Building the Kantorovich potential of four electrons on 10 sites of a simple cubic lattice

A finite lattice model has four electrons, at most one per site. The sites are A (1,2,0), B (1,0,1), C (1,1,1), D (0,2,1), E (1,2,1), F (1,3,1), G (2,3,1), H (1,1,2), J (1,3,2), K (1,3,3). The softened Coulomb pair energy 120/√(r² + 1) is rounded to w = 85, 69, 60, 54, 49, 45, 40, 38, 36, 32 at squared distances r² = 1, 2, 3, 4, 5, 6, 8, 9, 10, 13. The mean occupations are ρ = A 0.35, B 0.15, C 0.25, D 0.35, E 0.5, F 0.95, G 0.5, H 0.2, J 0.5, K 0.25. A plan is a mixture of configurations (lists of occupied sites) with these means, and V is the least mean repulsion of any plan. No quantum state with these occupations has less.

The pair energies are
   B  C  D  E  F  G  H  J  K
A 49 69 69 85 69 60 49 49 36
B    85 49 54 38 36 69 36 32
C       69 85 54 49 85 49 40
D          85 69 49 60 60 45
E             85 69 69 69 49
F                85 49 85 54
G                   45 69 49
H                      54 49
J                         85

Given any potential u on the sites, call a configuration's repulsion minus its sum of u its net energy. If c is the lowest of the 210 net energies, averaging gives V ≥ c + Σ u_i ρ_i. Start from the Hartree potential Σ_{j≠i} w_ij ρ_j, rounded: u = A 230, B 176, C 231, D 235, E 265, F 218, G 227, H 213, J 238, K 196. The lowest is CDGK, with c = 301 − 231 − 235 − 227 − 196 = −588, so V ≥ −588 + 910.6 = 322.6.

If every lowest configuration has at most k electrons in a set S, but ρ(S) > k, raising u on S by δ gains δ(ρ(S) − k), until a fuller configuration ties. Each step scans many sets for an S with a large gain. It lists the configurations that are lowest, then one that ties with them soonest and its present net energy. A site written twice counts double, and is raised by 2δ.
1. S = F has ρ = 0.95 but gets none from CDGK. ACFK has 1 there, at 322 − 230 − 231 − 218 − 196 = −553, so δ = 35. Now u = (230, 176, 231, 235, 265, 253, 227, 213, 238, 196), c = −588, V ≥ 355.85.
2. S = EFG has ρ = 1.95 but gets 1 from ACFK, CDGK. BEFK has 2 there, at 312 − 176 − 265 − 253 − 196 = −578, so δ = 10. Now u = (230, 176, 231, 235, 275, 263, 237, 213, 238, 196), c = −598, V ≥ 365.35.
3. S = ADEFJ has ρ = 2.65 but gets at most 2 from ACFK, BEFK, CDGK, CEFK, CEGK. AFHJ has 3 there, at 355 − 230 − 263 − 213 − 238 = −589, so δ = 9. Now u = (239, 176, 231, 244, 284, 272, 237, 213, 247, 196), c = −616, V ≥ 371.2.
4. S = FG has ρ = 1.45 but gets 1 from ACFK, AFHJ, BEFK, CEFK. CDFG has 2 there, at 375 − 231 − 244 − 272 − 237 = −609, so δ = 7. Now u = (239, 176, 231, 244, 284, 279, 244, 213, 247, 196), c = −623, V ≥ 374.35.
5. S = EFGJ has ρ = 2.45 but gets at most 2 from ACFK, AFHJ, BEFK, CDFG, CEFK, DFGH. BEFJ has 3 there, at 367 − 176 − 284 − 279 − 247 = −619, so δ = 4. Now u = (239, 176, 231, 244, 288, 283, 248, 213, 251, 196), c = −631, V ≥ 376.15.
6. S = FGJK has ρ = 2.2 but gets 2 from AFHJ, BEFJ, BEFK, CDFG, CEFK, DFGH. CFGK has 3 there, at 331 − 231 − 283 − 248 − 196 = −627, so δ = 4. Now u = (239, 176, 231, 244, 288, 287, 252, 213, 255, 200), c = −639, V ≥ 376.95.
7. S = ADEF has ρ = 2.15 but gets at most 2 from AFHJ, BEFJ, BEFK, CDFG, CEFK, CFGK, DFGH. AEFK has 3 there, at 378 − 239 − 288 − 287 − 200 = −636, so δ = 3. Now u = (242, 176, 231, 247, 291, 290, 252, 213, 255, 200), c = −645, V ≥ 377.4.
8. S = FGJK has ρ = 2.2 but gets 2 from AEFK, AFHJ, BEFJ, BEFK, CDFG, CEFK, DFGH. CFGK has 3 there, at 331 − 231 − 290 − 252 − 200 = −642, so δ = 3. Now u = (242, 176, 231, 247, 291, 293, 255, 213, 258, 203), c = −651, V ≥ 378.
9. S = DFJK has ρ = 2.05 but gets 2 from AEFK, AFHJ, BEFJ, BEFK, CDFG, CEFK, CFGK, DFGH, EFGK. DEFK has 3 there, at 387 − 247 − 291 − 293 − 203 = −647, so δ = 4. Now u = (242, 176, 231, 251, 291, 297, 255, 213, 262, 207), c = −659, V ≥ 378.2.
10. S = ADEFGJ has ρ = 3.15 but gets at most 3 from AEFK, AFHJ, BEFJ, BEFK, CDFG, CEFK, CFGK, DEFK, DFGH, DFGK, EFGK. DEGJ has 4 there, at 401 − 251 − 291 − 255 − 262 = −658, so δ = 1. Now u = (243, 176, 231, 252, 292, 298, 256, 213, 263, 207), c = −662, V ≥ 378.35.
11. S = ACEFGJ has ρ = 3.05 but gets at most 3 from AEFK, AFHJ, BEFJ, CDFG, DEFK, DEGJ, DFGH, DFGK, EFGK. ACFJ has 4 there, at 375 − 243 − 231 − 298 − 263 = −660, so δ = 2. Now u = (245, 176, 233, 252, 294, 300, 258, 213, 265, 207), c = −668, V ≥ 378.45.
12. S = DFJK has ρ = 2.05 but gets 2 from ACFJ, AEFK, AFHJ, BEFJ, CDFG, DEGJ, EFGK. DEFK has 3 there, at 387 − 252 − 294 − 300 − 207 = −666, so δ = 2. Now u = (245, 176, 233, 254, 294, 302, 258, 213, 267, 209), c = −672, V ≥ 378.55.
13. S = ADEFFGJ has ρ = 4.1 but gets 4 from ACFJ, AEFK, AFHJ, BEFJ, CDFG, DEFK, DEGJ, DFGK, EFGK. ADFJ has 5 there, at 401 − 245 − 254 − 302 − 267 = −667, so δ = 5. Now u = (250, 176, 233, 259, 299, 312, 263, 213, 272, 209), c = −692, V ≥ 379.05.
14. S = ACDEEFFGHJ has ρ = 5.05 but gets at most 5 from ACFJ, ADFJ, AEFK, AFHJ, BEFJ, CDFG, DEFK, DEGJ, DFGK, EFGK. AEFJ has 6 there, at 442 − 250 − 299 − 312 − 272 = −691, so δ = 1. Now u = (251, 176, 234, 260, 301, 314, 264, 214, 273, 209), c = −697, V ≥ 379.1.

The lowest configurations can now be mixed into ρ, and such a plan attains the bound:
probability | configuration | repulsion | sum of u
0.25 | CDFG | 69 + 54 + 49 + 69 + 49 + 85 = 375 | 1072
0.2 | AFHJ | 69 + 49 + 49 + 49 + 85 + 54 = 355 | 1052
0.2 | EFGK | 85 + 69 + 49 + 85 + 54 + 49 = 391 | 1088
0.15 | BEFJ | 54 + 38 + 36 + 85 + 69 + 85 = 367 | 1064
0.05 | ADFJ | 69 + 69 + 49 + 69 + 60 + 85 = 401 | 1098
0.05 | AEFJ | 85 + 69 + 49 + 85 + 69 + 85 = 442 | 1139
0.05 | AEFK | 85 + 69 + 36 + 85 + 49 + 54 = 378 | 1075
0.05 | DEGJ | 85 + 49 + 60 + 69 + 69 + 69 = 401 | 1098
Hence V = 0.25·375 + 0.2·355 + 0.2·391 + 0.15·367 + 0.05·401 + 0.05·442 + 0.05·378 + 0.05·401 = 379.1, which is 75.98 below the mean field, Σ_{i<j} w_ij ρ_i ρ_j ≈ 455.08. Relative to that 75.98, the gap was 74% initially, 10% after step 3, 2.2% after step 7, 0.86% after step 11 and 0.066% after step 13.

A state with this density exceeds V by its mean net energy above c. The next configurations are DFGK (1 above), CDFJ (2 above), CEFJ (2 above), DEFJ (2 above), DFGH (2 above) and CFGJ (3 above), which ties with one other. So any state with this density, quantum or classical, whose repulsion is at most 379.2 has at least 90% of its probability on the eleven lowest ones.